A conformal image of the disc, of degree 9 and with twofold symmetry

The region is the image of |z| < 1 under f = z + z³/4 + 3z⁵/20 + 3z⁷/28 + z⁹/18. Bound the lowest eigenvalue λ of the continuum −∇² with a hard wall.

Bounds are rounded outwards (lower ones down, upper ones up). Gaps and percentages come from the printed bounds.

Here f′ = 1 + 3z²/4 + 3z⁴/4 + 3z⁶/4 + z⁸/2. As (1 − z²)f′ = 1 − z²/4 − z⁸/4 − z¹⁰/2 has a positive real part, f is close-to-convex and so one-to-one (Kaplan). Pulled back to the disc, with z = r exp(iθ), the problem is −∇²ψ = λ|f′|²ψ. The area is π(1 + 3/16 + 9/80 + 9/112 + 1/36) ≤ 1.40814π, so with j = 2.4048255…, Faber–Krahn gives λ ≥ j²/1.40814 ≥ 4.106. The trial state 1 − r² gives λ ≤ 1/(1/6 + 3/320 + 3/1120 + 1/896 + 1/3960) ≤ 5.553. The torsion function solves −∇²w₁ = |f′|² term by term:

source | term of w₁ | ∫source×w₁/π
1 | (1 − r²)/4 | 0.1446119
9r⁴/16 | (1 − r⁶)/64 | 0.0143280
9r⁸/16 | 9(1 − r¹⁰)/1600 | 0.0059072
9r¹²/16 | 9(1 − r¹⁴)/3136 | 0.0032264
r¹⁶/4 | (1 − r¹⁸)/1296 | 0.0009043
3r²/2 × cos 2θ | (r² − r⁴)/8 × cos 2θ | 0.0119327
9r⁶/8 × cos 2θ | 3(r² − r⁸)/160 × cos 2θ | 0.0037821
9r¹⁰/8 × cos 2θ | 9(r² − r¹²)/1120 × cos 2θ | 0.0020962
3r¹⁴/4 × cos 2θ | (r² − r¹⁶)/336 × cos 2θ | 0.0008900
3r⁴/2 × cos 4θ | 3(r⁴ − r⁶)/40 × cos 4θ | 0.0029408
9r⁸/8 × cos 4θ | 3(r⁴ − r¹⁰)/224 × cos 4θ | 0.0012157
3r¹²/4 × cos 4θ | (r⁴ − r¹⁴)/240 × cos 4θ | 0.0005140
3r⁶/2 × cos 6θ | 3(r⁶ − r⁸)/56 × cos 6θ | 0.0009407
3r¹⁰/4 × cos 6θ | (r⁶ − r¹²)/144 × cos 6θ | 0.0002956
r⁸ × cos 8θ | (r⁸ − r¹⁰)/36 × cos 8θ | 1/6480

The last column adds up to m₁ ≤ 0.19374. The disc with the same torsional rigidity πm₁ has a lower level (Kohler-Jobin), so λ ≥ j²/√(8m₁) ≥ 4.6452. Iterate −∇²wₙ₊₁ = |f′|²wₙ exactly, with mₙ = ∫|f′|²wₙ/π and m₀ = area/π. Then wₙ has the energy m₂ₙ₋₁/m₂ₙ, an upper bound, and the variance m₂ₙ₋₂/m₂ₙ − (m₂ₙ₋₁/m₂ₙ)². From below, Payne–Rayner's (∫ψ)² ≥ (4π/λ)∫ψ² gives λ²ⁿ⁺¹ ≥ 4/m₂ₙ, and Temple can use λ₂ ≥ 8.21, twice Faber–Krahn's bound (Krahn–Szegő).

n | m₂ₙ₋₁ | m₂ₙ | variance | Payne–Rayner | Temple | upper | Temple's gap/upper | time so far
1 | 0.19373984 | 0.035587185 | 9.93 | 4.8260 | 1.853 | 5.445 | 66% | 9 ms
2 | 0.0067802086 | 0.0013028780 | 0.232 | 4.9823 | 5.126 | 5.2041 | 1.5% | 30 ms
3 | 0.00025100512 | 4.8399288×10⁻⁵ | 0.0234 | 5.0403 | 5.1783 | 5.186133 | 0.15% | 0.1 s

The best mixtures of the first two, three and four iterates put λ in [5.145, 5.191], [5.1826, 5.1837] and [5.183622, 5.183627]. Against the last upper bound, Faber–Krahn is 21% too low, and Kohler-Jobin 10%.